Two-electron density-matrix bounds for H₂BNCH₂ with B–N at 2 Å, (6e, 6o)

The model geometry is C2v, with these bond lengths in Å: C–N 1.25; B–N 1.36; C–H1, C–H2 1.10; B–H3, B–H4 1.20. Angles: C–N–B 180°, H1–C–N 122°, H3–B–N 119°. Dihedral: H1–C–B–H3 −90°. From there B–N is set to 2 Å, the pieces moving rigidly. H is the Coulomb Hamiltonian of 6 electrons in the 6 natural orbitals of a ¹A₁ CASSCF/def2-SVP solution, with 8 inner orbitals (6 a₁, 1 b₁, 1 b₂) kept full. This finite model is defined by its integrals in double precision, and its lower bounds say nothing about the continuum.

Orbitals (C2v labels; main atomic weights):
1 (a₁): σ(B–N); N 2p 41%, N 2s 33%
2 (b₁): π(B–N); N 2p 80%, B 2p 14%
3 (b₂): π(C–N); N 2p 54%, C 2p 45%
4 (b₂): π*(C–N); C 2p 52%, N 2p 45%
5 (b₁): π*(B–N); B 2p 52%, N 2p 16%, non-valence 26%
6 (a₁): σ*(B–N); B 2p 47%, B 2s 18%, non-valence 11%

The determinant Φ with occupations |222000⟩ lies at −119.0910 hartree. E is H's lowest singlet eigenvalue, in millihartree (mEh) from there, and −E will be called the correlation energy. How closely does each positivity condition bound E, and what does it forbid?

Energy bounds are rounded outwards (lower ones down, upper ones up). The gaps and percentages that follow come from the printed numbers, and are rounded down where marked ≥.

⟨H⟩ is linear in the one- and two-electron density matrices (the moments), so its minimum under conditions that every state obeys is a lower bound, here certified in interval arithmetic. The minimizing moments are called the optimum. With annihilators a, occupations n = a†a and their total N, ⟨B†B⟩ ≥ 0 for any linear combination B of monomials aa (D), a†a† (Q) or a†a (G). For aaa (T1) or a†aa (T2), the three-electron terms cancel in ⟨B†B + BB†⟩ ≥ 0. The moments are spin-invariant, and obey the sum rules ⟨X(N − 6)⟩ = ⟨XS_z⟩ = 0 for X = 1 or a†a. So the 6 electrons form 6 singlet and 9 triplet pairs, as do the 6 holes. The 120 distinct moments fill blocks of these sizes.
operators | A₁ | A₂ | B₁ | B₂
D, Q, spin 0 | 9 | 4 | 4 | 4
D, Q, spin 1 | 3 | 4 | 4 | 4
G, spin 0 | 12 | 8 | 8 | 8
G, spin 1 | 12 | 8 | 8 | 8
T1, spin 1/2 | 18 | 16 | 18 | 18
T1, spin 3/2 | 4 | 8 | 4 | 4
T2, spin 1/2 | 56 | 48 | 56 | 56
T2, spin 3/2 | 22 | 24 | 22 | 22

H couples Φ by V = 162 mEh to a function with occupations |220200⟩ that lies Δ = 786 above it, so those two alone reach about Δ/2 − √(V² + Δ²/4) = −32. Full CI (55 ¹A₁ functions) gives a state Ψ with the leading weights |222000⟩ 0.921, |220200⟩ 0.029, |112011⟩ 0.014, |202020⟩ 0.010, |022002⟩ 0.0089, |211110⟩ 0.0071 and occupations 1.958, 1.953, 1.925, 0.076, 0.045, 0.041. Ψ proves E ≤ −107.204 and is numerically exact, so a lower bound's gap to that is its own slack. Among cheaper upper bounds, CISD (19 functions) gives −99.8, CISDT (36 functions) gives −100.5 and CISDTQ (51 functions) gives −107.045.

In the ladder, Pauli caps each spin orbital at one electron. An eigenvalue is the least value of a condition's mean square over B with coefficients of norm 1, and the last column has those below −10⁻⁵ of the next two conditions, at each optimum.
conditions | E ≥ | gap | gap over −E | seconds | eigenvalues
D | −1521 | 1413.796 | 1319% | 0.04 | Q −1.9, G −5.9
D+Pauli | −1034 | 926.796 | 865% | 0.04 | Q −1.0, G −3.3
DQ | −566 | 458.796 | 428% | 0.07 | G −1.2, T1 −0.28
DG | −119.40 | 12.196 | 11% | 0.1 | Q −0.046, T1 −0.037
DQG | −114.69 | 7.486 | 7.0% | 0.1 | T1 −0.0085, T2 −0.013
DQG+T1 | −109.86 | 2.656 | 2.5% | 0.2 | T2 −0.0019
DQG+T2 | −107.823 | 0.619 | 0.58% | 0.5 | T1 −0.00001
DQG+T1+T2 | −107.822 | 0.618 | 0.58% | 0.6 | –

D alone lets orbital 1 [σ(B–N)] hold 2.65 electrons, and Pauli closes 34% of the D gap.

The D+Pauli optimum violates Q, for example on orbital 1 [σ(B–N)]. For B = a†₁↑a†₁↓, B†B = (1−n₁↑)(1−n₁↓) = 1 − n₁↑ − n₁↓ + n₁↑n₁↓ has the mean 0.011 in Ψ, but −0.896 in that optimum. In all, Q closes 50% of the D+Pauli gap. Imposing this inequality alone gives E ≥ −960, or 16% of the gain from Q.

The DQ optimum violates G, for example on orbitals 1 [σ(B–N)], 3 [π(C–N)], 4 [π*(C–N)] and 6 [σ*(B–N)]. Take B₁ = a†₄↑a₃↑, B₂ = a†₄↓a₃↓ and B₃ = a†₁↑a₆↑.
rounded mean of | Ψ | DQ
B₁†B₁ = n₃↑(1−n₄↑) = n₃↑ − n₃↑n₄↑ | 0.961 | 0.862
B₂†B₂ = n₃↓(1−n₄↓) = n₃↓ − n₃↓n₄↓ | 0.961 | 0.862
B₃†B₃ = (1−n₁↑)n₆↑ = n₆↑ − n₁↑n₆↑ | 0.018 | 0.137
B₁†B₂ = a†₃↑a₄↑a†₄↓a₃↓ = −a†₃↑a†₄↓a₄↑a₃↓ | 0.004 | 0.003
B₁†B₃ = a†₃↑a₄↑a†₁↑a₆↑ = −a†₁↑a†₃↑a₆↑a₄↑ | −0.015 | −0.343
B₂†B₃ = a†₃↓a₄↓a†₁↑a₆↑ = −a†₁↑a†₃↓a₆↑a₄↓ | −0.043 | −0.385
For B = B₁ + B₂ + 2B₃, the last column gives ⟨B†B⟩ = 0.862 + 0.862 + 4×0.137 + 2×0.003 − 4×0.343 − 4×0.385 = −0.634, against 1.770 in Ψ. In all, G closes 98% of the DQ gap. Imposing this 3×3 block alone gives E ≥ −544, or 4.9% of the gain from G. All of G on these 4 orbitals gives E ≥ −418, or 33% of that gain.

The DG optimum violates Q, for example on orbitals 2 [π(B–N)], 3 [π(C–N)] and 4 [π*(C–N)]. Take B₁ = a†₄↑a†₄↓, B₂ = a†₃↑a†₃↓ and B₃ = a†₂↑a†₂↓.
rounded mean of | Ψ | DG
B₁†B₁ = (1−n₄↑)(1−n₄↓) = 1 − n₄↑ − n₄↓ + n₄↑n₄↓ | 0.955 | 0.952
B₂†B₂ = (1−n₃↑)(1−n₃↓) = 1 − n₃↑ − n₃↓ + n₃↑n₃↓ | 0.031 | 0.035
B₃†B₃ = (1−n₂↑)(1−n₂↓) = 1 − n₂↑ − n₂↓ + n₂↑n₂↓ | 0.012 | 0.010
B₁†B₂ = a₄↓a₄↑a†₃↑a†₃↓ = a†₃↑a†₃↓a₄↓a₄↑ | −0.171 | −0.188
B₁†B₃ = a₄↓a₄↑a†₂↑a†₂↓ = a†₂↑a†₂↓a₄↓a₄↑ | −0.016 | −0.027
B₂†B₃ = a₃↓a₃↑a†₂↑a†₂↓ = a†₂↑a†₂↓a₃↓a₃↑ | 0.003 | −0.021
For B = B₁ + 4B₂ + 3B₃, the last column gives ⟨B†B⟩ = 0.952 + 16×0.035 + 9×0.010 − 8×0.188 − 6×0.027 − 24×0.021 = −0.568, against 0.167 in Ψ. In all, Q closes 39% of the DG gap. Imposing this 3×3 block alone gives E ≥ −118.91, or 10% of the gain from Q. All of Q on these 3 orbitals gives E ≥ −118.61, or 17% of that gain.

The DQG optimum violates T1, for example on orbitals 2 [π(B–N)], 3 [π(C–N)], 4 [π*(C–N)] and 5 [π*(B–N)]. Take B₁ = a₅↑a₃↓a₃↑ and B₂ = a₄↑a₃↓a₂↑ (braces are anticommutators).
rounded mean of | Ψ | DQG
{B₁†, B₁} = n₃↑n₃↓n₅↑ + (1−n₃↑)(1−n₃↓)(1−n₅↑) = 1 − n₃↑ − n₃↓ − n₅↑ + n₃↑n₃↓ + n₃↑n₅↑ + n₃↓n₅↑ | 0.0474 | 0.0508
{B₂†, B₂} = n₂↑n₃↓n₄↑ + (1−n₂↑)(1−n₃↓)(1−n₄↑) | 0.0074 | 0.0032
{B₁†, B₂} = [n₃↓ + (1−n₃↓)]a†₃↑a†₅↑a₄↑a₂↑ = a†₃↑a†₅↑a₄↑a₂↑ | −0.0169 | −0.0198
In the last column the cross term's size exceeds the Cauchy–Schwarz limit √(0.0508×0.0032) = 0.0127. For B = B₁ + 2B₂, ⟨B†B + BB†⟩ = 0.0508 + 4×0.0032 − 4×0.0198 = −0.0156, against 0.0094 in Ψ. In all, T1 closes 65% of the DQG gap. Imposing this 2×2 block alone gives E ≥ −114.27, or 8.7% of the gain from T1. All of T1 on these 4 orbitals gives E ≥ −113.23, or 30% of that gain.

The DQG optimum violates T2, for example on orbitals 1 [σ(B–N)], 3 [π(C–N)], 4 [π*(C–N)] and 6 [σ*(B–N)]. Take B₁ = a†₁↓a₃↓a₃↑ and B₂ = a†₆↓a₄↓a₃↑.
rounded mean of | Ψ | DQG
{B₁†, B₁} = (1−n₁↓)n₃↑n₃↓ + n₁↓(1−n₃↑)(1−n₃↓) = n₁↓ − n₁↓n₃↑ − n₁↓n₃↓ + n₃↑n₃↓ | 0.0469 | 0.0487
{B₂†, B₂} = n₃↑n₄↓(1−n₆↓) + (1−n₃↑)(1−n₄↓)n₆↓ | 0.0077 | 0.0016
{B₁†, B₂} = [n₃↑ + (1−n₃↑)]a†₃↓a†₆↓a₄↓a₁↓ = a†₃↓a†₆↓a₄↓a₁↓ | −0.0157 | −0.0173
In the last column the cross term's size exceeds the Cauchy–Schwarz limit √(0.0487×0.0016) = 0.0088. For B = B₁ + 2B₂, ⟨B†B + BB†⟩ = 0.0487 + 4×0.0016 − 4×0.0173 = −0.0141, against 0.0149 in Ψ. In all, T2 closes 92% of the DQG gap. Imposing this 2×2 block alone gives E ≥ −114.39, or 4.4% of the gain from T2. All of T2 on these 4 orbitals gives E ≥ −111.99, or 39% of that gain.

The DQG+T1 optimum violates T2, for example on orbitals 1 [σ(B–N)], 2 [π(B–N)], 3 [π(C–N)] and 5 [π*(B–N)]. Take B₁ = a†₁↓a₂↑a₁↑, B₂ = a†₃↓a₃↑a₂↑ and B₃ = a†₅↓a₅↑a₂↑.
rounded mean of | Ψ | DQG+T1
{B₁†, B₁} = n₁↑(1−n₁↓)n₂↑ + (1−n₁↑)n₁↓(1−n₂↑) = n₁↓ − n₁↑n₁↓ + n₁↑n₂↑ − n₁↓n₂↑ | 0.00578 | 0.00548
{B₂†, B₂} = n₂↑n₃↑(1−n₃↓) + (1−n₂↑)(1−n₃↑)n₃↓ | 0.00443 | 0.00396
{B₃†, B₃} = n₂↑n₅↑(1−n₅↓) + (1−n₂↑)(1−n₅↑)n₅↓ | 0.00273 | 0.00294
{B₁†, B₂} = −[n₂↑ + (1−n₂↑)]a†₁↑a†₃↓a₃↑a₁↓ = −a†₁↑a†₃↓a₃↑a₁↓ | 0.00237 | 0.00272
{B₁†, B₃} = −[n₂↑ + (1−n₂↑)]a†₁↑a†₅↓a₅↑a₁↓ = −a†₁↑a†₅↓a₅↑a₁↓ | −0.00234 | −0.00270
{B₂†, B₃} = [n₂↑ + (1−n₂↑)]a†₃↑a†₅↓a₅↑a₃↓ = a†₃↑a†₅↓a₅↑a₃↓ | 0.00119 | 0.00151
For B = B₁ − B₂ + B₃, the last column gives ⟨B†B + BB†⟩ = 0.00548 + 0.00396 + 0.00294 − 2×0.00272 − 2×0.00270 − 2×0.00151 = −0.00148, against 0.00114 in Ψ. In all, T2 closes 77% of the DQG+T1 gap. Imposing this 3×3 block alone gives E ≥ −109.77, or 4.4% of the gain from T2. All of T2 on these 4 orbitals gives E ≥ −109.75, or 5.4% of that gain.

The optima's moments, here and above, are uncertified. In this selection, n with no arrow counts both spins, and S is an orbital's spin.
rounded mean of | Ψ | DQG+T1+T2 | DQG+T1 | DQG | DQ
n₁ | 1.958 | 1.957 | 1.956 | 1.951 | 1.726
n₂ | 1.953 | 1.952 | 1.948 | 1.949 | 1.724
n₃ | 1.925 | 1.925 | 1.924 | 1.916 | 1.725
n₄ | 0.076 | 0.077 | 0.079 | 0.084 | 0.275
n₅ | 0.045 | 0.047 | 0.048 | 0.051 | 0.276
n₆ | 0.041 | 0.042 | 0.045 | 0.049 | 0.274
a†₄↑a†₄↓a₃↓a₃↑ | −0.171 | −0.171 | −0.173 | −0.186 | −0.316
a†₅↑a†₅↓a₂↓a₂↑ | −0.104 | −0.105 | −0.109 | −0.104 | −0.365
a†₆↑a†₆↓a₁↓a₁↑ | −0.097 | −0.098 | −0.100 | −0.105 | −0.297
S₂·S₅ | −0.012 | −0.012 | −0.013 | −0.014 | −0.006
S₁·S₆ | −0.010 | −0.010 | −0.011 | −0.010 | −0.002

So −107.822 ≤ E ≤ −107.204. CISD provably holds at least 99.8/114.69 ≥ 87.0% of the correlation energy by DQG, and 99.8/107.822 ≥ 92.5% by DQG+T1+T2.